Two-electron density-matrix bounds for doublet PtN, (13e, 9o)

The bond length is set to 1.69 Å. H is the Coulomb Hamiltonian of 13 electrons in the 9 natural orbitals of a ²B₂ CASSCF/def2-SVP (core potential on Pt) solution, with 6 inner orbitals (4 a₁, 1 b₁, 1 b₂) kept full. This finite model is defined by its integrals in double precision, and its lower bounds say nothing about the continuum.

Orbitals (C2v labels; main atomic weights):
1 (a₂): Pt 5dδ
2 (a₁): σ on Pt; Pt 6s 48%, Pt 5d 44%
3 (a₁): N 2sσ
4 (b₂): π; Pt 5d 74%, N 2p 26%
5 (a₁): σ; N 2p 63%, Pt 5d 25%
6 (b₁): π; Pt 5d 62%, N 2p 37%
7 (b₂): π*; N 2p 73%, Pt 5d 26%
8 (b₁): π*; N 2p 62%, Pt 5d 37%
9 (a₁): σ*; Pt 6s 33%, N 2p 33%

The determinant Φ with occupations |222222100⟩ and unpaired spins up lies at −172.6427 hartree. E is H's lowest doublet eigenvalue, in millihartree (mEh) from there, and −E will be called the correlation energy. How closely does each positivity condition bound E, and what does it forbid?

Energy bounds are rounded outwards (lower ones down, upper ones up). The gaps and percentages that follow come from the printed numbers, and are rounded down where marked ≥.

⟨H⟩ is linear in the one- and two-electron density matrices (the moments), so its minimum under conditions that every state obeys is a lower bound, here certified in interval arithmetic. The minimizing moments are called the optimum. With annihilators a, occupations n = a†a and their total N, ⟨B†B⟩ ≥ 0 for any linear combination B of monomials aa (D), a†a† (Q) or a†a (G). For aaa (T1) or a†aa (T2), the three-electron terms cancel in ⟨B†B + BB†⟩ ≥ 0. With S_z = S = 1/2, the sum rules are ⟨X(N↑ − 7)⟩ = ⟨X(N↓ − 6)⟩ = ⟨XS₊⟩ = 0 for X = 1 or a†a. They fix 21 ↑↑, 42 ↑↓ and 15 ↓↓ electron pairs, and 1, 6 and 3 hole pairs. The 1,279 distinct moments fill blocks of these sizes.
operators | A₁ | A₂ | B₁ | B₂
D, Q, ΔS_z = 0 | 25 | 16 | 20 | 20
D, Q, ΔS_z = ±1 | 8 | 8 | 10 | 10
G, ΔS_z = 0 | 50 | 32 | 40 | 40
G, ΔS_z = ±1 | 25 | 16 | 20 | 20
T1, ΔS_z = ±1/2 | 80 | 80 | 82 | 82
T1, ΔS_z = ±3/2 | 16 | 24 | 22 | 22
T2, ΔS_z = ±1/2 | 276 | 249 | 264 | 264
T2, ΔS_z = ±3/2 | 80 | 80 | 82 | 82

H couples Φ by V = 175 mEh to a function with occupations |222220120⟩ that lies Δ = 567 above it, so those two alone reach about Δ/2 − √(V² + Δ²/4) = −50. Full CI (470 ²B₂ functions) gives a state Ψ with the leading weights |222222100⟩ 0.883, |222220120⟩ 0.031, |222211111⟩ 0.021, |222121210⟩ 0.020, |222112201⟩ 0.012, |222202102⟩ 0.010 and occupations 1.998, 1.997, 1.993, 1.960, 1.933, 1.876, 1.039, 0.134, 0.071. Another doublet lies only about 20 mEh higher, so an optimum may resemble a mixture of states more than Ψ. Ψ proves E ≤ −147.800 and is numerically exact, so a lower bound's gap to that is its own slack. Among cheaper upper bounds, CISD (74 functions) gives −131.7, CISDT (244 functions) gives −136.5 and CISDTQ (419 functions) gives −147.35, with excitations counted by orbital occupations.

In the ladder, Pauli caps each spin orbital at one electron. An eigenvalue is the least value of a condition's mean square over B with coefficients of norm 1, and the last column has those below −10⁻⁵ of the next two conditions, at each optimum.
conditions | E ≥ | gap | gap over −E | seconds | eigenvalues
D | −12281 | 12133.2 | 8209% | 0.8 | Q −5.4, G −35
D+Pauli | −10325 | 10177.2 | 6886% | 0.7 | Q −1.0, G −9.9
DQ | −823 | 675.2 | 457% | 0.9 | G −1.2, T1 −0.41
DG | −215.5 | 67.7 | 46% | 1.2 | Q −0.18, T1 −0.14
DQG | −158.80 | 11.00 | 7.4% | 1.5 | T1 −0.0083, T2 −0.013
DQG+T1 | −157.59 | 9.79 | 6.6% | 2.5 | T2 −0.0084
DQG+T2 | −149.284 | 1.484 | 1.0% | 17 | –
DQG+T1+T2 | −149.284 | 1.484 | 1.0% | 20 | –

D alone lets orbital 3 [N 2sσ] hold 5.03 electrons, and Pauli closes 16% of the D gap.

The D+Pauli optimum violates Q, for example on orbital 1 [Pt 5dδ]. For B = a†₁↑a†₁↓, B†B = (1−n₁↑)(1−n₁↓) = 1 − n₁↑ − n₁↓ + n₁↑n₁↓ has the rounded mean 0.000 in Ψ, but −0.922 in that optimum. In all, Q closes 93% of the D+Pauli gap. Imposing this inequality alone gives E ≥ −10219, or 1.1% of the gain from Q.

The DQ optimum violates G, for example on orbitals 1 [Pt 5dδ], 7, 8 [π*] and 9 [σ*]. Take B₁ = a†₁↑a₈↑ and B₂ = a†₇↓a₉↓.
rounded mean of | Ψ | DQ
B₁†B₁ = (1−n₁↑)n₈↑ = n₈↑ − n₁↑n₈↑ | 0.001 | 0.027
B₂†B₂ = (1−n₇↓)n₉↓ = n₉↓ − n₇↓n₉↓ | 0.026 | 0.014
B₁†B₂ = a†₈↑a₁↑a†₇↓a₉↓ = −a†₇↓a†₈↑a₉↓a₁↑ | 0.000 | 0.114
In the last column the cross term's size exceeds the Cauchy–Schwarz limit √(0.027×0.014) = 0.019. For B = B₁ − B₂, ⟨B†B⟩ = 0.027 + 0.014 − 2×0.114 = −0.187, against 0.027 in Ψ. In all, G closes 98% of the DQ gap. Imposing this 2×2 block alone gains next to nothing. All of G on these 4 orbitals gives E ≥ −821, or 0.3% of the gain from G.

Q closes 84% of the DG gap. Its eigenvalue −0.18 at that optimum belongs to B = 0.47 a†₁↑a†₁↓ + 0.43 a†₃↑a†₃↓ + 0.33 a†₆↑a†₆↓ + 0.33 a†₅↑a†₅↓ + 0.33 a†₄↑a†₄↓ + …

The DQG optimum violates T1, for example on orbitals 3 [N 2sσ], 6 [π] and 8 [π*]. Take B₁ = a₆↓a₃↓a₃↑ and B₂ = a₈↓a₈↑a₆↓ (braces are anticommutators).
rounded mean of | Ψ | DQG
{B₁†, B₁} = n₃↑n₃↓n₆↓ + (1−n₃↑)(1−n₃↓)(1−n₆↓) = 1 − n₃↑ − n₃↓ − n₆↓ + n₃↑n₃↓ + n₃↑n₆↓ + n₃↓n₆↓ | 0.936 | 0.932
{B₂†, B₂} = n₆↓n₈↑n₈↓ + (1−n₆↓)(1−n₈↑)(1−n₈↓) | 0.005 | −0.001
{B₁†, B₂} = [n₆↓ + (1−n₆↓)]a†₃↑a†₃↓a₈↓a₈↑ = a†₃↑a†₃↓a₈↓a₈↑ | −0.045 | −0.053
The last column's −0.001 for B₂ is already impossible, and the cross term makes it worse. For B = B₁ + 11B₂, ⟨B†B + BB†⟩ = 0.932 − 121×0.001 − 22×0.053 = −0.355, against 0.551 in Ψ. In all, T1 closes 11% of the DQG gap. Imposing this 2×2 block alone gives E ≥ −158.76, or 3.3% of the gain from T1. All of T1 on these 3 orbitals gives E ≥ −158.76, or 3.3% of that gain.

The DQG optimum violates T2, for example on orbitals 6 [π] and 7, 8 [π*]. For B = a†₇↑a₈↓a₆↓, {B†, B} = n₆↓(1−n₇↑)n₈↓ + (1−n₆↓)n₇↑(1−n₈↓) = n₇↑ − n₆↓n₇↑ + n₆↓n₈↓ − n₇↑n₈↓ has the mean 0.003 in Ψ, but −0.003 in that optimum. In all, T2 closes 87% of the DQG gap. Imposing this inequality alone gives E ≥ −158.78, or 0.2% of the gain from T2. All of T2 on these 3 orbitals gives E ≥ −158.76, or 0.4% of that gain.

The DQG+T1 optimum violates T2, for example on orbitals 1 [Pt 5dδ], 6 [π] and 7, 8 [π*]. Take B₁ = a†₈↑a₆↓a₁↓ and B₂ = a†₇↑a₇↓a₁↓.
rounded mean of | Ψ | DQG+T1
{B₁†, B₁} = n₁↓n₆↓(1−n₈↑) + (1−n₁↓)(1−n₆↓)n₈↑ = n₈↑ + n₁↓n₆↓ − n₁↓n₈↑ − n₆↓n₈↑ | 0.9088 | 0.8811
{B₂†, B₂} = n₁↓(1−n₇↑)n₇↓ + (1−n₁↓)n₇↑(1−n₇↓) | 0.0039 | 0.0022
{B₁†, B₂} = −[n₁↓ + (1−n₁↓)]a†₆↓a†₇↑a₈↑a₇↓ = −a†₆↓a†₇↑a₈↑a₇↓ | 0.0503 | 0.0568
In the last column the cross term's size exceeds the Cauchy–Schwarz limit √(0.8811×0.0022) = 0.0440. For B = B₁ − 12B₂, ⟨B†B + BB†⟩ = 0.8811 + 144×0.0022 − 24×0.0568 = −0.1653, against 0.2632 in Ψ. In all, T2 closes 85% of the DQG+T1 gap. Imposing this 2×2 block alone gains next to nothing. All of T2 on these 4 orbitals gives E ≥ −157.57, or 0.2% of the gain from T2.

The optima's moments, here and above, are uncertified. In this selection, n with no arrow counts both spins, and S is an orbital's spin.
rounded mean of | Ψ | DQG+T1+T2 | DQG+T1 | DQG | DQ
n₁ | 1.998 | 1.998 | 1.993 | 1.996 | 1.955
n₂ | 1.997 | 1.997 | 1.994 | 1.994 | 1.983
n₃ | 1.993 | 1.992 | 1.990 | 1.990 | 1.970
n₄ | 1.960 | 1.958 | 1.951 | 1.950 | 1.717
n₅ | 1.933 | 1.929 | 1.923 | 1.922 | 1.491
n₆ | 1.876 | 1.874 | 1.866 | 1.863 | 1.504
n₇ | 1.039 | 1.039 | 1.028 | 1.021 | 1.252
n₈ | 0.134 | 0.137 | 0.173 | 0.183 | 0.578
n₉ | 0.071 | 0.076 | 0.083 | 0.083 | 0.550
a†₈↑a†₈↓a₆↓a₆↑ | −0.176 | −0.176 | −0.191 | −0.195 | −0.375
a†₉↑a†₉↓a₅↓a₅↑ | −0.109 | −0.113 | −0.119 | −0.120 | −0.414
a†₈↑a†₈↓a₃↓a₃↑ | −0.045 | −0.045 | −0.053 | −0.053 | −0.026
S₆·S₈ | −0.028 | −0.028 | −0.027 | −0.024 | −0.016
S₅·S₉ | −0.024 | −0.024 | −0.027 | −0.028 | −0.027

So −149.284 ≤ E ≤ −147.800. CISD provably holds at least 131.7/158.80 ≥ 82.9% of the correlation energy by DQG, and 131.7/149.284 ≥ 88.2% by DQG+T1+T2.